C–H stretches of methyl thiocyanate with 3 quanta

In methyl thiocyanate (SMILES CSC#N), take 3 C–H bonds that share their C atom, and no other motion. With Δrᵢ a bond's extension and Morse parameters a = (1.94, 1.94, 1.92) Å⁻¹, let xᵢ = aᵢΔrᵢ ∈ ℝ, pᵢ = −i∂/∂xᵢ and yᵢ = 1 − exp(−xᵢ). Masses, angles and B3LYP/def2-SVP force constants, rounded, give in cm⁻¹

H = 68.2(p₁² + p₂²) + 66.8p₃² − 3.77p₁p₂ − 3.53(p₁p₃ + p₂p₃) + 36300(y₁² + y₂²) + 37000y₃² + 180y₁y₂ + 120(y₁y₃ + y₂y₃).

With eigenvalues E₀ ≤ E₁ ≤ … counted by multiplicity, enclose the cluster E₁₀ to E₁₉, in which the bonds share 3 quanta. All claims are about this model, not about experiment.

Bounds, including derived ones and the highest Ritz value, are rounded outwards (lower ones down, upper ones up), and the fraction paid for each cross term is rounded up. Percentages come from the printed numbers.

Uncoupled, the Morse levels are 3146.846(v + ½) − 68.2(v + ½)² for bonds 1, 2 and 3144.265(v + ½) − 66.8(v + ½)² for bond 3. In products of those states the cluster's diagonal energies are 13291.4 for |300⟩, |030⟩; 13564.8 for |210⟩, |201⟩, |120⟩, |021⟩; 13701.5 for |111⟩; 13567.7 for |102⟩, |012⟩; 13300.2 for |003⟩. Moving one quantum gives elements such as ⟨300|H|210⟩ = −59.6, ⟨300|H|201⟩ = −58.1, ⟨210|H|201⟩ = −36.1, ⟨210|H|120⟩ = −69.0 and ⟨210|H|111⟩ = −49.2; for harmonic bonds 1 and 2 with a single quantum it would be −1.885·23.07 + 90/23.07 = −39.6, where 23.07 is √(36300/68.2). The eigenvalues of this block are the usual local-mode estimate, and are not bounds.

To count levels, pay for each cross term out of its two squares (2|ab| ≤ a² + b²). That leaves (0.945, 0.945, 0.946) of the pᵢ² terms and (0.995, 0.995, 0.996) of the yᵢ² terms, so H is at least a sum of Morse oscillators with levels 3051.427(v + ½) − 64.449(v + ½)² for bonds 1, 2 and 3052.069(v + ½) − 63.1928(v + ½)² for bond 3. It gives E₁₀ ≥ 12910.3, which is 337 too low. But it has just 20 states with at most 3 quanta, and the lowest of the others, |040⟩, proves E₂₀ ≥ 15446.1.

That is 1691 above the highest Ritz value in those 20 products, 13754.93, so Temple's inequality, with that Ritz vector's variance, gives E₁₉ ≥ 13746.88. For the other levels it would divide by spacings inside the cluster. Lehmann's method needs only the outer gap: if (H − λ)(H − 15446.1) is negative on a j-dimensional space, then E_(20−j) > λ. The table gives the distance between Lehmann's and Ritz's bounds before rounding (but with their floating-point margins), for three levels and for the widest in the cluster, which is also given relative to the cluster's spread of 505.

quanta in the basis | functions | E₀ | E₁₀ | E₁₉ | widest | widest/spread | time
≤ 3 | 20 | 0.0039 | 11 | 8.0 | 16 | 3.2% | 60 ms
≤ 5 | 56 | 4.7×10⁻⁵ | 1.9 | 1.2 | 2.1 | 0.42% | 100 ms
≤ 7 | 120 | 1.7×10⁻⁶ | 0.030 | 0.023 | 0.033 | 0.0065% | 200 ms
≤ 9 | 220 | 8.6×10⁻⁷ | 0.0011 | 0.00063 | 0.0012 | 0.00024% | 900 ms

The best enclosures are 4667.42415 ≤ E₀ ≤ 4667.42416 and the following. The last column is the Ritz state's weight on products with all quanta in one bond, uncertified.

level | enclosure | block's eigenvalue | which is | weight
E₁₀ | [13247.0839, 13247.0851] | 13250.59 | too high | 0.79
E₁₁ | [13264.7422, 13264.7435] | 13267.94 | too high | 0.92
E₁₂ | [13271.1260, 13271.1272] | 13274.25 | too high | 0.91
E₁₃ | [13445.6009, 13445.6022] | 13449.50 | too high | 0.21
E₁₄ | [13518.4747, 13518.4758] | 13521.77 | too high | 0.05
E₁₅ | [13519.9331, 13519.9342] | 13523.24 | too high | 0.05
E₁₆ | [13629.8405, 13629.8414] | 13631.83 | too high | 0.03
E₁₇ | [13631.5087, 13631.5095] | 13633.59 | too high | 0.03
E₁₈ | [13669.8037, 13669.8043] | 13671.59 | too high | 5×10⁻⁶
E₁₉ | [13752.5300, 13752.5307] | 13754.71 | too high | 0.01

The same calculation encloses the lower clusters. The lowest 3 levels of a cluster span [110.75, 110.76] with 1 quantum, [64.601, 64.602] with 2 and [24.040, 24.044] with 3. So for these C–H bonds the span provably shrinks from 1 to 3 quanta.

Gaps and ratios use the printed bounds unless stated. Intermediate decimals and uncertified values are each rounded from full precision.